A donor at the centre of a square quantum well

An electron between hard walls at z = 0 and 1 has H = ½p² − 1/r, with r measured from z = 0.5 on the axis, in effective atomic units. In the continuum, enclose E, the lowest level with L_z = 0 that is even about the midplane, measured from ½π².

Bounds are rounded outwards (lower ones down, upper ones up), with the costs Δ rounded down, and θ and the lowest K up. Percentages come from the printed bounds, and the one after “at most” is rounded up.

With ρ the distance in the plane, 1/r ≤ 1/ρ gives the two-dimensional level n = 1/2, E ≥ −2.

Subband n is sin(nπz). The next six subbands of even parity, 3, 5, 7, 9, 11 and 13, cost 8, 24, 48, 80, 120 and 168 times ½π² more than the lowest, or at least Δ = 39.4, 118, 236, 394, 592 and 829. Hydrogen's ground state gives ⟨1/r⟩ ≤ √(2⟨K⟩) for the whole kinetic energy K. The ratio of that bound to K's excess over the threshold falls as K grows. So in the higher subbands it is greatest at their lowest K, about 44.5, where it's √89/39.4 ≤ θ = 0.24. So 0.76Δ is left after the attraction. Let V(ρ) be the elements of 1/r from the lowest subband, with V₁ the diagonal one. Keeping that subband alone, the planar well of depth V₁ bounds E from above. Completing a square with each higher subband's remaining cost gives the deeper well W = V₁ + ΣV²/(0.76Δ), which bounds it from below. The table shows three of the V. Its W sums five, unrounded, and charges the rest of the variance to the sixth Δ.
ρ | 1/ρ | V₁ | V to 3 | V to 5 | V to 7 | variance of 1/r | W | 0.75/ρ + 0.45
0.04 | 25.0 | 9.66 | −5.0 | 3.0 | −2.1 | 43 | 10.6 | 19.2
0.06 | 16.7 | 8.11 | −3.6 | 1.9 | −1.1 | 19 | 8.61 | 13.0
0.09 | 11.1 | 6.62 | −2.4 | 1.0 | −0.51 | 7.4 | 6.84 | 8.78
0.1 | 10.0 | 6.25 | −2.2 | 0.83 | −0.39 | 5.6 | 6.42 | 7.95
0.2 | 5.00 | 4.01 | −0.80 | 0.13 | −0.044 | 0.66 | 4.03 | 4.20
0.3 | 3.33 | 2.94 | −0.37 | 0.016 | −0.010 | 0.14 | 2.94 | 2.95
0.5 | 2.00 | 1.89 | −0.11 | −0.0082 | −0.0036 | 0.013 | 1.89 | 1.95
0.8 | 1.25 | 1.22 | −0.033 | −0.0044 | −0.0015 | 0.0011 | 1.22 | 1.39
1 | 1.00 | 0.985 | −0.017 | −0.0026 | −9.0e-4 | 3.1e-4 | 0.985 | 1.20
2 | 0.500 | 0.498 | −0.0023 | −4.1e-4 | −1.4e-4 | 5.6e-6 | 0.498 | 0.825
The last column is proved to exceed W, so E ≥ −0.45 − 0.75²/(2·0.5²) ≥ −1.58. The mean squared separation along z is 1·(1/12 − 0.5/π²) ≈ 0.03267, so far out V₁ ≈ 1/ρ − 0.0163/ρ³.

Fine staircases put V₁'s level between −1.1817 and −1.1749, so E ≤ −1.1749. All the V² add up to the variance of 1/r in the lowest subband, so W's sum can stop after a few terms, with the remainder charged to the next Δ:
terms | next Δ | lower | gap/binding | seconds
0 | 39.4 | −1.2196 | 3.8% | 0.8
1 | 118 | −1.2071 | 2.7% | 0.9
2 | 236 | −1.2051 | 2.6% | 0.9
3 | 394 | −1.2044 | 2.5% | 0.8
5 | 829 | −1.2041 | 2.5% | 0.8
So one subband misses at most 2.5% of the binding energy, which is taken at the upper bound. The staircases' own error is 23% of the last gap.

The one-subband state has ⟨ρ⟩ ≈ 0.744 and ⟨V₁⟩ ≈ 1.97, and ⟨V²⟩/Δ is 0.56/39.4 ≈ 0.014 for 3, 0.16/118 ≈ 0.0014 for 5, 0.085/236 ≈ 3.6e-4 for 7, 0.050/394 ≈ 1.3e-4 for 9 and 0.033/592 ≈ 5.6e-5 for 11 (uncertified).

Moving the donor (at the centre only odd n couple):
its z | θ | lower | upper | gap/binding
0.5 | 0.24 | −1.2041 | −1.1749 | 2.5%
0.375 | 0.43 | −1.1664 | −1.1058 | 5.5%
0.25 | 0.43 | −1.0099 | −0.9486 | 6.5%
0.125 | 0.43 | −0.8171 | −0.7905 | 3.4%
0 | 0.43 | −0.68182 | −0.67231 | 1.4%
−0.25 | 0.43 | −0.52948 | −0.52634 | 0.60%